Contact forces on a line: energy bounds for AAB, AAC and AABC with masses 1 : 4 : 1

Particles on a continuous line, at zero total momentum, have H = Σpᵢ²/2mᵢ − Σgᵢⱼ δ(xᵢ − xⱼ), with ħ = 1, masses m_A = 1, m_B = 4 and m_C = 1, and couplings g_AA = 1, g_AB = 1, g_AC = 3 and g_BC = 1. Like particles are bosons. Bound the bottom E of the spectrum of AAB, AAC and AABC, and test its stability.

Bounds given as decimals are rounded outwards (lower ones down, upper ones up), and decimal values of ε down. Percentages come from the printed numbers.

Pairs. If the kinetic energy is shared out as Σaᵢⱼpᵢⱼ², with pᵢⱼ conjugate to xᵢ − xⱼ, each attractive pair contributes at least −g²/4a. With μ the reduced mass, the naive a = 1/[2μ(N − 1)], for N particles, drops the pairs' overall motion, and Hall and Post's a = (mᵢ + mⱼ)/(2μΣm) does not. Their optimized version also mixes spectators' momenta into each pᵢⱼ (particles are numbered alphabetically). Percentages are gaps to the best upper bound, relative to its size.
For AAB, the attractive pairs AA and AB get a = (1/2, 5/16) and E ≥ −1/2 + 2 × (−4/5) = −21/10 (50%), or a = (1/3, 25/48) and E ≥ −3/4 + 2 × (−12/25) ≥ −1.710 (22%). With p₁₂ = (p₁ − p₂)/2 and p₁₃ = (p₁ − p₃)/2 − (3/14)p₂, the shares can be a = (0.5370, 0.4537), rounded down, and E ≥ −1.568 (12%).
For AAC, the attractive pairs AA and AC get a = (1/2, 1/2) and E ≥ −1/2 + 2 × (−9/2) = −19/2 (65%), or a = (2/3, 2/3) and E ≥ −3/8 + 2 × (−27/8) = −57/8 (24%). With p₁₂ = (p₁ − p₂)/2 and p₁₃ = (p₁ − p₃)/2 − (3/20)p₂, the shares can be a = (0.3045, 0.8230), rounded down, and E ≥ −6.289 (9.0%).
For AABC, the attractive pairs AA, AB, AC and BC get a = (1/3, 5/24, 1/3, 5/24) and E ≥ −3/4 + 2 × (−6/5) + 2 × (−27/4) − 6/5 = −357/20 (101%), or a = (2/7, 25/56, 2/7, 25/56) and E ≥ −7/8 + 2 × (−14/25) + 2 × (−63/8) − 14/25 ≥ −18.305 (106%). With p₁₂ = (p₁ − p₂)/2, p₁₃ = (p₁ − p₃)/2 − (7/66)p₂ − (1/33)p₄, p₁₄ = (p₁ − p₄)/2 − (1/8)p₂ − (3/64)p₃ and p₃₄ = (p₃ − p₄)/2 − (1/60)(p₁ + p₂), the shares can be a = (0.2655, 0.2436, 0.7110, 0.2255), rounded down, and E ≥ −10.432 (17%).

Orderings. Cut space into the orderings of the particles, and split each contact's g into shares y and y′ for the two orderings that meet there. In one ordering, give the particles numbers u that step up by y from left to right. Completing the squares |∂ᵢΨ + 2mᵢuᵢΨ|², with Σmu shifted to 0, absorbs those shares and leaves the energy ε = −2[Σmu² − (Σmu)²/Σm], so E ≥ min ε. One choice is y = g/2. Another is Barta's, 2mᵢuᵢ = −∂ᵢ ln ψ for ψ = exp(−Σκᵢⱼ|xᵢ − xⱼ|) with κ = μg, and then ε is ψ's local energy. Mirror images are counted together.
For AAB, κ = 1/2 (AA) and 4/5 (AB).
ordering | ε for y = g/2 | 2mu from ψ | its ε
AAB | −7/4 | −13/10, −3/10, 8/5 | −1.210
ABA | −1 | −13/10, 0, 13/10 | −1.690
Halving is limited by AAB, where u = (0, 1/2, 1) and E ≥ −2[17/4 − (9/2)²/6] = −7/4 (25%). Barta's choice is limited by ABA, and gives E ≥ −1.690 (21%).
For AAC, κ = 1/2 (AA) and 3/2 (AC).
ordering | ε for y = g/2 | 2mu from ψ | its ε
AAC | −13/3 | −2, −1, 3 | −7
ACA | −9 | −2, 0, 2 | −4
Halving is limited by ACA, where u = (0, 3/2, 3) and E ≥ −2[45/4 − (9/2)²/3] = −9 (56%). Barta's choice is limited by AAC, and gives E ≥ −7 (21%).
For AABC, κ = 1/2 (AA), 4/5 (AB), 3/2 (AC) and 4/5 (BC).
ordering | ε for y = g/2 | 2mu from ψ | its ε
AABC | −19/7 | −14/5, −9/5, 4/5, 19/5 | −321/25
AACB | −97/7 | −14/5, −9/5, 11/5, 12/5 | −217/25
ABAC | −55/7 | −14/5, −4/5, −1/5, 19/5 | −281/25
ABCA | −55/7 | −14/5, −4/5, 4/5, 14/5 | −206/25
ACAB | −159/7 | −14/5, −4/5, 6/5, 12/5 | −142/25
BAAC | −73/7 | −12/5, −6/5, −1/5, 19/5 | −217/25
Halving is limited by ACAB, where u = (0, 3/2, 3, 7/2) and E ≥ −2[241/4 − (37/2)²/7] = −159/7 (155%). Barta's choice is limited by AABC, and gives E ≥ −321/25 (44%).

Best shares. Maximizing min ε, with y + y′ ≥ g at each contact, is a convex problem, whose solution is rounded here. The last column compares its multipliers with the orderings' probabilities in the best one-term trial state, each rounded so that they add up to 1. For AAB:
ordering | y | ε | probability
AAB | 0.5, 0.408 | −1.405 | 0.575 / 0.605
ABA | 0.592, 0.592 | −1.402 | 0.425 / 0.395
So E ≥ −1.405, and with six decimals in y, E ≥ −1.4035 (0.40%, 0.04 s).
For AAC:
ordering | y | ε | probability
AAC | 0.5, 1.794 | −5.821 | 0.639 / 0.592
ACA | 1.206, 1.206 | −5.818 | 0.361 / 0.408
So E ≥ −5.821, and with six decimals in y, E ≥ −5.820 (0.90%, <0.01 s).
For AABC:
ordering | y | ε | probability
AABC | 0.5, 0.87, 1.4 | −8.986 | 0.161 / 0.133
AACB | 0.5, 1.8, −0.4 | −9.058 | 0.149 / 0.165
ABAC | 1.04, 0.13, 1.75 | −8.997 | 0.187 / 0.157
ABCA | 1.17, 0.5, 1.25 | −9.030 | 0.205 / 0.194
ACAB | 1.14, 1.2, −0.17 | −8.975 | 0.157 / 0.194
BAAC | −0.04, 0.5, 1.86 | −9.047 | 0.141 / 0.157
So E ≥ −9.058, and with six decimals in y, E ≥ −9.015 (1.3%, 0.02 s).

Upper bounds. The state exp(−Σ c × gap between neighbours) is continuous if each rate c depends only on the two groups that the gap separates, and an ordering then has weight Π1/c, as does its mirror image.
For AAB, ψ has c = 13/10 (A|AB) and 8/5 (B|AA), and the weighted mean of its unrounded ε gives E ≤ −39/28. Rates (1.3, 1.7) give −1.3959, and a sum of six such terms gives −1.3979 (0.06 s).
For AAC, ψ has c = 2 (A|AC) and 3 (C|AA), and the weighted mean of its ε gives E ≤ −40/7. Rates (2.1, 2.9) give −5.752, and a sum of six such terms gives −5.768 (0.2 s).
For AABC, ψ has c = 14/5 (A|ABC), 12/5 (B|AAC), 19/5 (C|AAB), 23/5 (AA|BC) and 18/5 (AB|AC), and the weighted mean of its ε gives E ≤ −8.745. Rates (2.9, 2.9, 3.6, 4.6, 3.9) give −8.855, and a sum of six such terms gives −8.898 (3.7 s).

Result. The same method bounds the fragments, whose energies are the break-up thresholds. For AAB, −1.4035 ≤ E ≤ −1.3979. The thresholds obey E(AB) ≥ −2/5 and E(AA) ≥ −1/4, so AAB is stable by at least 0.99. For AAC, −5.820 ≤ E ≤ −5.768. The thresholds obey E(AC) ≥ −9/4 and E(AA) ≥ −1/4, so AAC is stable by at least 3.5. For AABC, −9.015 ≤ E ≤ −8.898. The thresholds obey E(AAC) ≥ −5.820, E(ABC) ≥ −3.835, E(AC) + E(AB) ≥ −2.650 and E(AAB) ≥ −1.404, and the rest are no lower than the last, so AABC is stable by at least 3.0.